C₅²⁹⁺ as a trigonal bipyramid: a lower bound from the local energy, built term by term

An electron moves around these fixed nuclei, with positions (x, y, z) in bohr:
  1: charge 6 at (0.346, 0, 0)
  2: charge 6 at (−0.173, 0.3, 0)
  3: charge 6 at (−0.173, −0.3, 0)
  4: charge 6 at (0, 0, 0.492)
  5: charge 6 at (0, 0, −0.492)
E is the ground-state energy. In atomic units, without the constant repulsion between the nuclei, H = −∇²/2 + V, where V is the sum over the nuclei of −(charge)/(distance from the nucleus). Write Δ for ∇².
A variational calculation with many Gaussians gives E ≈ −65.07 (computed). The task is to prove a lower bound without a basis set.

Terms that are alike share a coefficient, and are written as sums:
  Σ is over all the nuclei
  Σ_A is over nuclei 1, 2 and 3
  Σ_B is over nuclei 4 and 5
  Σ_K is over the pairs (1, 2), (1, 3) and (2, 3), 0.60 apart
  Σ_L is over the pairs (1, 4), (1, 5), (2, 4), (2, 5), (3, 4) and (3, 5), 0.60 apart
  Σ_U is over the triples (1, 2, 4), (1, 2, 5), (1, 3, 4), (1, 3, 5), (2, 3, 4) and (2, 3, 5)
Inside a sum, a, b and d are the electron's distances from the first, second and third nucleus. So |∇a| = 1 and Δa = 2/a, and c = ∇a·∇b is the cosine of the angle between the directions to the two nuclei. Also r² = x² + y² + z².

The local energy of φ = exp(−S) is
  W = Hφ/φ = V + ΔS/2 − |∇S|²/2.
For any state ψ, integration by parts gives ⟨ψ|H − W|ψ⟩ = ∫|∇ψ − ψ∇φ/φ|²/2 ≥ 0, so E ≥ inf W (Barta's inequality). Here S must be finite inside the region. It may have cusps, but no kink across a surface, which would add a delta function to W. W is concave in the coefficients of S, so optimizing them is a convex problem with one constraint for each configuration, and only a few constraints are active. Adding a multiple of f to S changes W at the rate Δf/2 − ∇S·∇f. It can raise the best bound by at most its coefficient times the sum of these rates, weighted by the active constraints' Lagrange multipliers. Limits are for ε → 0⁺. Where W diverges, the constraint is that its leading coefficient is not negative, and the rates are those of that coefficient. The rates use the printed coefficients. Multipliers and optimized values are only computed. The multipliers add up to 1, apart from those where W diverges, and negligible ones are left out. “Proved” means that W ≥ the bound was verified for all configurations by interval arithmetic on boxes, with 1/r as a coordinate far away, and with each pole bounded through its coefficient. Proved bounds are rounded down, and the gaps and their percentages come from the bounds and E as printed.

Start with S = α Σ_A(a) + β Σ_B(a), a product of orbitals on all the nuclei. W's poles at the nuclei must not be negative, so α ≥ 6 and β ≥ 6. But far away all the ∇a are parallel, so |∇S|² tends to at least 900, and the best bound is only −450. S needs each cusp only near its own nucleus.

Each new term comes from a scan of simple ones, with additive constants sized from the variational calculation. Every candidate in turn is added, with all the coefficients roughly optimized, and one is picked by how close its bound comes to the computed E, with a penalty for a long formula. The other candidates shown are sampled afterwards, favouring those that gain, but leaving out any that beat it or nearly tie. Pairs of the candidates shown are tried too, though some may be skipped. A pair is kept only if it looks clearly better than those tried that include the term picked and have no tiny coefficient. The search also tries dropping a term that it added earlier, or changing any additive constant in it. These tries are reported only when they are adopted.

Round 1. About 130 candidates are tried for a term γf, including these:
  f = Σ_L(b/(0.3 + a)), Δf = Σ_L(2/(b(0.3 + a)) − 2b/(a(0.3 + a)²) − 2c/(0.3 + a)² + 2b/(0.3 + a)³).
  f = Σ_U(ln(a + b + d)).
  f = ln(Σ(exp(−12a))), for which, with m for the sum, ∇m = Σ((−12 exp(−12a))∇a), Δm = Σ((144 − 24/a) exp(−12a)) and Δf = Δm/m − |∇m|²/m².
  f = Σ_U(abd/(a + b + d)²).
  f = ln(Σ(exp(−3a))), for which, with m for the sum, ∇m = Σ((−3 exp(−3a))∇a), Δm = Σ((9 − 6/a) exp(−3a)) and Δf = Δm/m − |∇m|²/m².
  f = z²/√(0.2 + r²), Δf = −7z²/((0.2 + r²)√(0.2 + r²)) + 3r²z²/((0.2 + r²)²√(0.2 + r²)) + 2/√(0.2 + r²).
  f = z²/(0.05 + r²)², Δf = 2/(0.05 + r²)² − 28z²/(0.05 + r²)³ + 24r²z²/(0.05 + r²)⁴.
With all the coefficients optimized again:
  f | best γ | bound
  Σ_L(b/(0.3 + a)) | −1.2 | −82.2
  Σ_U(ln(a + b + d)) | 3.6 | −227.8
  ln(Σ(exp(−12a))) | −0.41 | −78.2
  Σ_U(abd/(a + b + d)²) | 8.1 | −75.5
  ln(Σ(exp(−3a))) | −3.7 | −67.9
  z²/√(0.2 + r²) | no gain (meaning under about 1% of what is left to gain)
  z²/(0.05 + r²)² | no gain
Keep ln(Σ(exp(−3a))), so that S = α Σ_A(a) + β Σ_B(a) + γ ln(Σ(exp(−3a))).
With γ = −3.7, β = −1.1 and α = 0.04, E ≥ −68 is proved, which leaves a gap of 2.9 to the computed E.
At the optimum, the active constraints are:
  (1) (0, 0, 0.07), 0.35 from nuclei 1, 2 and 3: multiplier 0.63
  (2) (0.47, 0.04, 0), 0.13 from nucleus 1: multiplier 0.37
  (3) (ε, 0, 0.492), on nucleus 4: εW → β − 1.94γ − 6 (to three digits), multiplier 0.73

Round 2. About 130 candidates are tried for a term δf, including these:
  f = Σ_L(ab/(0.1 + a + b)), Δf = Σ_L(2a/(b(0.1 + a + b)) + 2b/(a(0.1 + a + b)) + 2c/(0.1 + a + b) − 2a(2 + c)/(0.1 + a + b)² − 2b(2 + c)/(0.1 + a + b)² + 4ab(1 + c)/(0.1 + a + b)³).
  f = Σ_K(ln(0.2 + (a − b)²)), Δf = Σ_K(4(a − b)/(a(0.2 + (a − b)²)) − 4(a − b)/(b(0.2 + (a − b)²)) + 4(1 − c)/(0.2 + (a − b)²) + 8(a − b)²(c − 1)/(0.2 + (a − b)²)²).
  f = Σ_A(ln(0.2 + a²)), Δf = Σ_A(6/(0.2 + a²) − 4a²/(0.2 + a²)²).
  f = Σ_L(ln(a² + b²)), Δf = Σ_L(12/(a² + b²) − 4a²/(a² + b²)² − 4b²/(a² + b²)² − 8abc/(a² + b²)²).
  f = ln(Σ(exp(−6a))), for which, with m for the sum, ∇m = Σ((−6 exp(−6a))∇a), Δm = Σ((36 − 12/a) exp(−6a)) and Δf = Δm/m − |∇m|²/m².
  f = Σ_A(√(0.05 + a²)), Δf = Σ_A(3/√(0.05 + a²) − a²/((0.05 + a²)√(0.05 + a²))).
One more from the sample is left out, because its weighted sum of rates is unreliable.
With all the coefficients optimized again:
  f | rates at (1), (2), (3) | weighted sum | best δ | bound
  Σ_L(ab/(0.1 + a + b)) | 4.35, −13.7, 2.57 | −0.45 | −1.1 | −67.74
  Σ_K(ln(0.2 + (a − b)²)) | 43, −20, 0 | 20 | 0.067 | −67.12
  Σ_A(ln(0.2 + a²)) | 20, −24, 0 | 3.7 | 0.57 | −66.45
  Σ_L(ln(a² + b²)) | 67, −96, 0 | 6.7 | 0.047 | −67.78
  ln(Σ(exp(−6a))) | 2.2, 9.8, −5.5 | 1.0 | 0.16 | −67.81
  Σ_A(√(0.05 + a²)) | 7.8, −11, 0 | 0.84 | 1.2 | −67.06
Keep Σ_A(ln(0.2 + a²)), so that S = α Σ_A(a) + β Σ_B(a) + γ ln(Σ(exp(−3a))) + δ Σ_A(ln(0.2 + a²)).
With δ = 0.6, γ = −3.94, β = −1.43 and α = −1.118, E ≥ −66.47 is proved, which leaves a gap of 1.4.

Round 3. About 120 candidates are tried for a term ηf, including these:
  f = Σ_K(ln(0.05 + (a − b)²)), Δf = Σ_K(4(a − b)/(a(0.05 + (a − b)²)) − 4(a − b)/(b(0.05 + (a − b)²)) + 4(1 − c)/(0.05 + (a − b)²) + 8(a − b)²(c − 1)/(0.05 + (a − b)²)²).
  f = Σ_L((a − b)²/(a + b)²), Δf = Σ_L(4(a − b)/(a(a + b)²) − 4(a − b)/(b(a + b)²) + 4(1 − c)/(a + b)² − 4(a − b)²/(a(a + b)³) − 4(a − b)²/(b(a + b)³) + 12(1 + c)(a − b)²/(a + b)⁴).
  f = (x³ − 3xy²)/(0.02 + r²)², Δf = −36x³/(0.02 + r²)³ + 108xy²/(0.02 + r²)³ + 24r²x³/(0.02 + r²)⁴ − 72r²xy²/(0.02 + r²)⁴.
  f = √(0.05 + r²), Δf = 3/√(0.05 + r²) − r²/((0.05 + r²)√(0.05 + r²)).
  f = ln(Σ(1/(0.1 + a)²)), for which, with m for the sum, ∇m = Σ((−2/(0.1 + a)³)∇a), Δm = Σ(6/(0.1 + a)⁴ − 4/(a(0.1 + a)³)) and Δf = Δm/m − |∇m|²/m².
  f = ln(Σ(exp(−8a))), for which, with m for the sum, ∇m = Σ((−8 exp(−8a))∇a), Δm = Σ((64 − 16/a) exp(−8a)) and Δf = Δm/m − |∇m|²/m².
With all the coefficients optimized again:
  f | best η | bound
  Σ_K(ln(0.05 + (a − b)²)) | 0.012 | −65.99
  Σ_L((a − b)²/(a + b)²) | no gain
  (x³ − 3xy²)/(0.02 + r²)² | no gain
  √(0.05 + r²) | 0.90 | −66.21
  ln(Σ(1/(0.1 + a)²)) | −0.029 | −66.37
  ln(Σ(exp(−8a))) | 0.056 | −66.33
Keep Σ_K(ln(0.05 + (a − b)²)), so that S = α Σ_A(a) + β Σ_B(a) + γ ln(Σ(exp(−3a))) + δ Σ_A(ln(0.2 + a²)) + η Σ_K(ln(0.05 + (a − b)²)).
With η = 0.01, δ = 0.6, γ = −4, β = −1.6 and α = −1.14, E ≥ −66.04 is proved, which leaves a gap of 0.97.

Round 4. About 120 candidates are tried for a term ζf, including these:
  f = z²/(0.05 + r²)².
  f = Σ_L(b/(0.1 + a)), Δf = Σ_L(2/(b(0.1 + a)) − 2b/(a(0.1 + a)²) − 2c/(0.1 + a)² + 2b/(0.1 + a)³).
  f = Σ_B(ln(0.2 + a²)), Δf = Σ_B(6/(0.2 + a²) − 4a²/(0.2 + a²)²).
  f = z²/√(0.02 + r²), Δf = −7z²/((0.02 + r²)√(0.02 + r²)) + 3r²z²/((0.02 + r²)²√(0.02 + r²)) + 2/√(0.02 + r²).
  f = Σ_K(1/(a² + b²)), Δf = Σ_K(−12/(a² + b²)² + 8a²/(a² + b²)³ + 8b²/(a² + b²)³ + 16abc/(a² + b²)³).
With all the coefficients optimized again:
  f | best ζ | bound
  z²/(0.05 + r²)² | −0.0020 | −65.84
  Σ_L(b/(0.1 + a)) | no gain
  Σ_B(ln(0.2 + a²)) | no gain
  z²/√(0.02 + r²) | −0.11 | −65.95
  Σ_K(1/(a² + b²)) | 0.0055 | −65.92
Keep z²/(0.05 + r²)², so that S = α Σ_A(a) + β Σ_B(a) + γ ln(Σ(exp(−3a))) + δ Σ_A(ln(0.2 + a²)) + η Σ_K(ln(0.05 + (a − b)²)) + ζz²/(0.05 + r²)².
With ζ = −0.002, η = 0.009, δ = 0.64, γ = −4.04, β = −1.7 and α = −1.206, E ≥ −65.87 is proved, which leaves a gap of 0.80.

So far, S = −1.206 Σ_A(a) − 1.7 Σ_B(a) − 4.04 ln(Σ(exp(−3a))) + 0.64 Σ_A(ln(0.2 + a²)) + 0.009 Σ_K(ln(0.05 + (a − b)²)) − 0.002z²/(0.05 + r²)²
gives E ≥ −65.87. The gap is 1.2% of the binding energy, −E.

The search went further. Those steps are left out, as each gained little or was not proved, but they did lead to a better bound. The best one proved is E ≥ −65.81, which leaves a gap of 0.74, and comes from
  S = −1.24 Σ_A(a) − 1.67 Σ_B(a) − 4.04 ln(Σ(exp(−3a))) + 0.65 Σ_A(ln(0.2 + a²)) + 0.004 Σ_K(ln(0.05 + (a − b)²)) − 0.0036z²/(0.05 + r²)² − 0.0004/(0.02 + r²).